Young-diagram inequalities for the SU(5) cross-coupled ladder

For each n ∈ ℤ, the sites aₙ and bₙ have five states (colours), P swaps two sites, and

H = Σₙ [P(aₙ, aₙ₊₁) + P(bₙ, bₙ₊₁) + 2 [P(aₙ, bₙ) + P(aₙ, bₙ₊₁) + P(bₙ, aₙ₊₁)]].

Bound the ground-state energy per cell, e, in exact rationals.

Bounds are rounded outwards (lower ones down, upper ones up), but values after ≈ are rounded to the nearest. The gap and percentages come from the printed bounds.

Averaged over n, let x = ⟨P(aₙ, aₙ₊₁) + P(bₙ, bₙ₊₁)⟩/2, y = ⟨P(aₙ, bₙ)⟩ and z = ⟨P(aₙ, bₙ₊₁) + P(bₙ, aₙ₊₁)⟩/2, so that e = 2x + 2y + 4z. A block here is two groups of sites, with one coupling inside each and one between them. The sum P(A) of all swaps in a group equals Σ(column − row) over the boxes of its Young diagram, which has at most five rows and is written by row lengths. The swaps across are P(A; B) = P(A ∪ B) − P(A) − P(B), and α⊗β → γ gives the diagrams of A, B and A ∪ B. A block's lowest level, averaged over its images under the lattice's symmetries, is a linear inequality on the means, and a linear program combines these.

Single bonds give x ≥ −1, y ≥ −1 and z ≥ −1, so e ≥ −2 − 2 − 4 = −8. Such blocks of three, four or five gain nothing in x, y and z alone.

Blocks of up to six sites:
- 2P(a₁, a₂; b₁) − P(a₁, a₂) is least for [11]⊗[1] → [111], at 2(−3 + 1) − (−1) = −3, tied with [2]⊗[1] → [21], so −x + 2y + 2z ≥ −3.
- P(a₁, b₁, a₃, b₃; a₂, b₂) is least for [211]⊗[11] → [21111], at −9 + 2 + 1 = −6, so x + z ≥ −3/2 (the last optimum had −2).
Then e = (2/3)(−x + 2y + 2z) + (8/3)(x + z) + (2/3)y ≥ −2 − 4 − 2/3 = −20/3 ≈ −6.6667. An optimal point is x = −2/3, y = −1, z = −5/6.

Bring in the uncoupled p = ⟨P(aₙ, aₙ₊₂) + P(bₙ, bₙ₊₂)⟩/2, which must cancel in the end:
- P(a₁, b₂, b₃; b₁, a₂, a₃) is least for [111]⊗[21] → [21111], at −9 + 3 − 0 = −6, tied with [21]⊗[111] → [21111], so 2x + 3y + 2z + 2p ≥ −6.
- 2P(a₁, a₃; b₂) − P(a₁, a₃) is least for [11]⊗[1] → [111], at 2(−3 + 1) − (−1) = −3, tied with [2]⊗[1] → [21], so 4z − p ≥ −3.
Then e = (1/4)(2x + 3y + 2z + 2p) + (3/2)(x + z) + (5/4)y + (1/2)(4z − p) ≥ −3/2 − 9/4 − 5/4 − 3/2 = −13/2 = −6.5. An optimal point is x = −3/4, y = −1, z = −3/4, p = 0.

All two-group blocks of up to six among seven consecutive sites (ordered a₁, b₁, a₂, …), with 7 unknowns, stay at −13/2. The uncoupled p was picked with hindsight, by trying subsets of the means in this program's certificate.

From above, take products of antisymmetrized blocks. A swap is −1 inside one, and between blocks its mean is the chance of equal colours. Periods of 1, 2, 3, 4 and 5 cells were searched.
- Single sites, repeated every two cells: give colour 1 to a₁, colour 2 to b₁, colour 3 to a₂ and colour 4 to b₂. Then x = 0, y = 0 and z = 0, so e ≤ 0.
- Pairs, repeated every two cells: antisymmetrize a₁b₁ in colours {1, 2} and a₂b₂ in colours {3, 4}. Then x = 0, y = −1 and z = 0, so e ≤ −2.
- Up to five sites, repeated every five cells: antisymmetrize a₁b₁a₂b₂a₃ in a singlet and b₃a₄b₄a₅b₅ in a singlet. Then x = (−6×1 + 4×1/5)/10 = −13/25, y = (−4×1 + 1/5)/5 = −19/25 and z = (−6×1 + 4×1/5)/10 = −13/25, so e ≤ −116/25 = −4.64.

Numerically, weighted clusters of 7 sites certify e ≥ −6.235 (0.1 s), and a matrix-product state of bond dimension 32 certifies e ≤ −5.256 (28 s). The gap between the rational bounds −13/2 and −116/25 is 1.86, about 27% of the best upper bound's depth below the infinite-temperature energy of 1.6.

The matrix-product state has x = −0.542, y = −0.996, z = −0.546 and p = 0.198 (uncertified).

With coupling J on the y and z bonds, e = 2x + Jy + 2Jz. Keep to coupled pairs. Other blocks then matter too:
- 2P(b₁, a₂; a₁) − P(b₁, a₂) is least for [11]⊗[1] → [111], at 2(−3 + 1) − (−1) = −3, tied with [2]⊗[1] → [21], so 2x + 2y − z ≥ −3.
- P(a₁, b₁, a₃, b₃; a₂, b₂) − P(a₂, b₂) is least for [1111]⊗[2] → [21111], at (−9 + 6 − 1) − 1 = −5, tied with [211]⊗[11] → [21111], [211]⊗[2] → [2211] and [22]⊗[2] → [222], so 4x − y + 4z ≥ −5.

J | optimal x, y, z | e ≥
0 to 7/16 | −1, −5/7, −3/7 | −2 − (11/7)J
7/16 to 1 | −5/6, −1, −2/3 | −5/3 − (7/3)J
1 to 4 | −2/3, −1, −5/6 | −4/3 − (8/3)J